An off-centre donor in a flat parabolic wire and a perpendicular magnetic field

The confinement has ω_x = 1, and B = 1 lies along z. In effective atomic units and without spin, H = ½(p + A)² + ½(x − 0.5)² − 1/r, with A = (0, x). Enclose E, the second level, in the 2D continuum.

Bounds, including intermediate ones, are rounded outwards (lower ones down, upper ones up). Gaps and percentages come from the printed numbers.

Expanded, H = H₀ − 1/r with H₀ = ½p² + x² − ½x + x p_y + 0.125. Its normal modes have Ω⁴ − 2Ω² = 0, or Ω = 0 and 1.4142. So its spectrum starts at E₀ ≈ 0.7071.

Giving 0.17p² to the attraction puts its level n = 3/2 at −(2/9)/0.34. Then H₀ − 0.17p² has Ω⁴ − 1.32Ω² = 0, or Ω = 0 and 1.149; and a classical minimum of −17/128, so it's at least 0.4416. Together, E ≥ −0.2120.

To prove E ≥ ε, show that H − ε has at most one negative eigenvalue. For a share t of the kinetic energy, write H − ε = [t(p² + λ²)/2 − 1/r] + W. The bracket is diagonal in the Sturmians, which are Coulomb functions with the common exponent λ and ⟨1/r⟩ = 1. Its entries are tλn − 1, with n = radial nodes + |m| + ½, so only the first few are negative. If W ≥ 0, then W ≥ WP(PWP)⁻¹PW for any projector P (Aronszajn), and with P on a few Sturmians that leaves a finite matrix.

Now P takes all Sturmians with n ≤ N. The upper bound is Rayleigh–Ritz's in the same shells, with its own λ, and both are checked in interval arithmetic.
N | functions | λ | t | lower | upper | gap/binding | seconds, given λ
3/2 | 4 | 2 | 0.26 | 0.02 | 0.60 | 1.1 | 0.03
5/2 | 9 | 2 | 0.243 | 0.07 | 0.41 | 0.64 | 0.03
9/2 | 25 | 2 | 0.22 | 0.135 | 0.234 | 0.19 | 0.03
13/2 | 49 | 2 | 0.21 | 0.163 | 0.193 | 0.057 | 0.03
19/2 | 100 | 2 | 0.206 | 0.1727 | 0.1799 | 0.014 | 0.1
27/2 | 196 | 3 | 0.105 | 0.17743 | 0.17838 | 0.0018 | 0.3
39/2 | 400 | 4 | 0.062 | 0.178217 | 0.1782610 | 8.3e-5 | 0.5
51/2 | 676 | 4 | 0.062 | 0.1782553 | 0.1782570 | 3.2e-6 | 1
With E₀ ≈ 0.70710678, the binding energy obeys 0.5288497 ≤ E₀ − E ≤ 0.5288515, and relative gaps use its lower end. The earlier lower bound falls short of the best upper one by 74% (shared kinetic energy). For a host like ZnO (mass 0.27, permittivity 8) the energy unit is 115 meV, so this level lies about 60.8 meV below E₀ at 268 T.

Keeping only the lowest angular momenta, at N = 27/2 and the same λ, with t searched afresh:
max abs(m) | its weight in ψ at N = 51/2 (uncertified) | lower | upper
0 | 0.0294 | −0.47 | 1.8
1 | 0.7899 | 0.00 | 0.40
2 | 0.1295 | 0.05 | 0.30
3 | 0.0391 | 0.129 | 0.214
4 | 0.0027 | 0.132 | 0.210

The best Ritz function's moments (uncertified) are ⟨1/r⟩ ≈ 0.812, ⟨x²⟩ ≈ 0.719, ⟨y²⟩ ≈ 2.33, ⟨x⟩ ≈ 0.467 and ⟨L_z⟩ ≈ −0.537.

Other levels, bounded the same way:
sector | level | lower | upper | level − E ≥ | ≤
all states | 1 | −1.76353 | −1.76351 | −1.94179 | −1.94176

Varying B:
B | E₀ | binding at least | at most
0.35 | 0.5297 | 0.37082 | 0.37087
0.7 | 0.6103 | 0.45086 | 0.45091
1 | 0.7071 | 0.52884 | 0.52886
1.4 | 0.8602 | 0.63219 | 0.63224